Building the Kantorovich potential of four electrons on 10 sites of a kagome lattice

A finite lattice model has four electrons, at most one per site. Along two unit vectors at 60°, the sites are A (3,0), B (4,0), C (2,1), D (4,1), E (1,2), F (2,2), G (3,2), H (4,2), J (0,3), K (2,3):

     A B
    C   D
   E F G H
  J   K

The Coulomb pair energy 36/r is rounded to w = 36, 21, 18, 14, 12, 10, 10 at squared distances r² = 1, 3, 4, 7, 9, 12, 13. The mean occupations are ρ = A 0.2, B 0.2, C 0.3, D 0.3, E 0.3, F 0.55, G 0.55, H 0.35, J 0.3, K 0.95. A plan is a mixture of configurations (lists of occupied sites) with these means, and V is the least mean repulsion of any plan. No quantum state with these occupations has less.

The pair energies are
   B  C  D  E  F  G  H  J  K
A 36 36 21 18 21 18 14 12 14
B    21 36 14 18 21 18 10 14
C       18 36 36 21 14 18 18
D          14 21 36 36 10 18
E             36 18 12 36 21
F                36 18 21 36
G                   36 14 36
H                      10 21
J                         18

Given any potential u on the sites, call a configuration's repulsion minus its sum of u its net energy. If c is the lowest of the 210 net energies, averaging gives V ≥ c + Σ u_i ρ_i. Start from the potential of ρ less the one unit of charge nearest the site (its own first), rounded: u = A 49, B 48, C 61, D 60, E 61, F 86, G 85, H 54, J 44, K 73. The lowest are AEGK, BEGK, BFGJ, with c = 125 − 49 − 61 − 85 − 73 = −143, so V ≥ −143 + 269.5 = 126.5.

If every lowest configuration has at most k electrons in a set S, but ρ(S) > k, raising u on S by δ gains δ(ρ(S) − k), until a fuller configuration ties. Each step scans many sets for an S with a large gain. It lists the configurations that are lowest, then one that ties with them soonest and its present net energy. A site written twice counts double, and is raised by 2δ.
1. S = CDFGHK has ρ = 3 but gets 2 from AEGK, BEGK, BFGJ. DFJK has 3 there, at 124 − 60 − 86 − 44 − 73 = −139, so δ = 4. Now u = (49, 48, 65, 64, 61, 90, 89, 58, 44, 77), c = −151, V ≥ 130.5.
2. S = CFGHK has ρ = 2.7 but gets 2 from AEGK, BEGK, BFGJ, DFJK. AFHK has 3 there, at 124 − 49 − 90 − 58 − 77 = −150, so δ = 1. Now u = (49, 48, 66, 64, 61, 91, 90, 59, 44, 78), c = −153, V ≥ 131.2.
3. S = DGH has ρ = 1.2 but gets 1 from AEGK, AFHK, BEGK, BFGJ, CGJK, DFJK. CDGK has 2 there, at 147 − 66 − 64 − 90 − 78 = −151, so δ = 2. Now u = (49, 48, 66, 66, 61, 91, 92, 61, 44, 78), c = −155, V ≥ 131.6.
4. S = FGK has ρ = 2.05 but gets 2 from AEGK, AFHK, BEGK, BFGJ, CDGK, CGJK, DFGJ, DFJK. AFGK has 3 there, at 161 − 49 − 91 − 92 − 78 = −149, so δ = 6. Now u = (49, 48, 66, 66, 61, 97, 98, 61, 44, 84), c = −167, V ≥ 131.9.
5. S = CEF has ρ = 1.15 but gets 1 from AEGK, AFGK, AFHK, BEGK, BFGJ, CDGK, CGJK, DFGJ, DFJK. CDFK has 2 there, at 147 − 66 − 66 − 97 − 84 = −166, so δ = 1. Now u = (49, 48, 67, 66, 62, 98, 98, 61, 44, 84), c = −168, V ≥ 132.05.
6. S = CEFGH has ρ = 2.05 but gets at most 2 from AEGK, AFGK, AFHK, BEGK, BFGJ, CDFK, CDGK, CGJK, DFGJ, DFJK. CFHK has 3 there, at 143 − 67 − 98 − 61 − 84 = −167, so δ = 1. Now u = (49, 48, 68, 66, 63, 99, 99, 62, 44, 84), c = −170, V ≥ 132.1.
7. S = DEHJK has ρ = 2.2 but gets at most 2 from AEGK, AFGK, AFHK, BEGK, BFGJ, CDFK, CDGK, CFHK, CGJK, DFGJ. DEGK has 3 there, at 143 − 66 − 63 − 99 − 84 = −169, so δ = 1. Now u = (49, 48, 68, 67, 64, 99, 99, 63, 45, 85), c = −172, V ≥ 132.3.
8. S = FGK has ρ = 2.05 but gets 2 from AEGK, AFHK, BEGK, CDFK, CDGK, CFHK, CGJK, DEGK, DFGJ, DFJK. AFGK has 3 there, at 161 − 49 − 99 − 99 − 85 = −171, so δ = 1. Now u = (49, 48, 68, 67, 64, 100, 100, 63, 45, 86), c = −174, V ≥ 132.35.
9. S = BDFGGHHJKK has ρ = 5.05 but gets at most 5 from AEGK, AFGK, AFHK, BEGK, CDFK, CDGK, CFHK, CGJK, DEGK, DFGJ, DFJK. BFGK has 6 there, at 161 − 48 − 100 − 100 − 86 = −173, so δ = 1. Now u = (49, 49, 68, 68, 64, 101, 102, 65, 46, 88), c = −179, V ≥ 132.4.

The lowest configurations can now be mixed into ρ, and such a plan attains the bound:
probability | configuration | repulsion | sum of u
0.2 | AFHK | 21 + 14 + 14 + 18 + 36 + 21 = 124 | 303
0.15 | BEGK | 14 + 21 + 14 + 18 + 21 + 36 = 124 | 303
0.15 | CFHK | 36 + 14 + 18 + 18 + 36 + 21 = 143 | 322
0.15 | CGJK | 21 + 18 + 18 + 14 + 36 + 18 = 125 | 304
0.15 | DEGK | 14 + 36 + 18 + 18 + 21 + 36 = 143 | 322
0.1 | DFJK | 21 + 10 + 18 + 21 + 36 + 18 = 124 | 303
0.05 | BFGK | 18 + 21 + 14 + 36 + 36 + 36 = 161 | 340
0.05 | DFGJ | 21 + 36 + 10 + 36 + 21 + 14 = 138 | 317
Hence V = 0.2·124 + 0.15·124 + 0.15·143 + 0.15·125 + 0.15·143 + 0.1·124 + 0.05·161 + 0.05·138 = 132.4, which is 35.46 below the mean field, Σ_{i<j} w_ij ρ_i ρ_j ≈ 167.86. Relative to that 35.46, the gap was 17% initially, 3.4% after step 2, 0.99% after step 5, 0.28% after step 7 and 0.14% after step 8.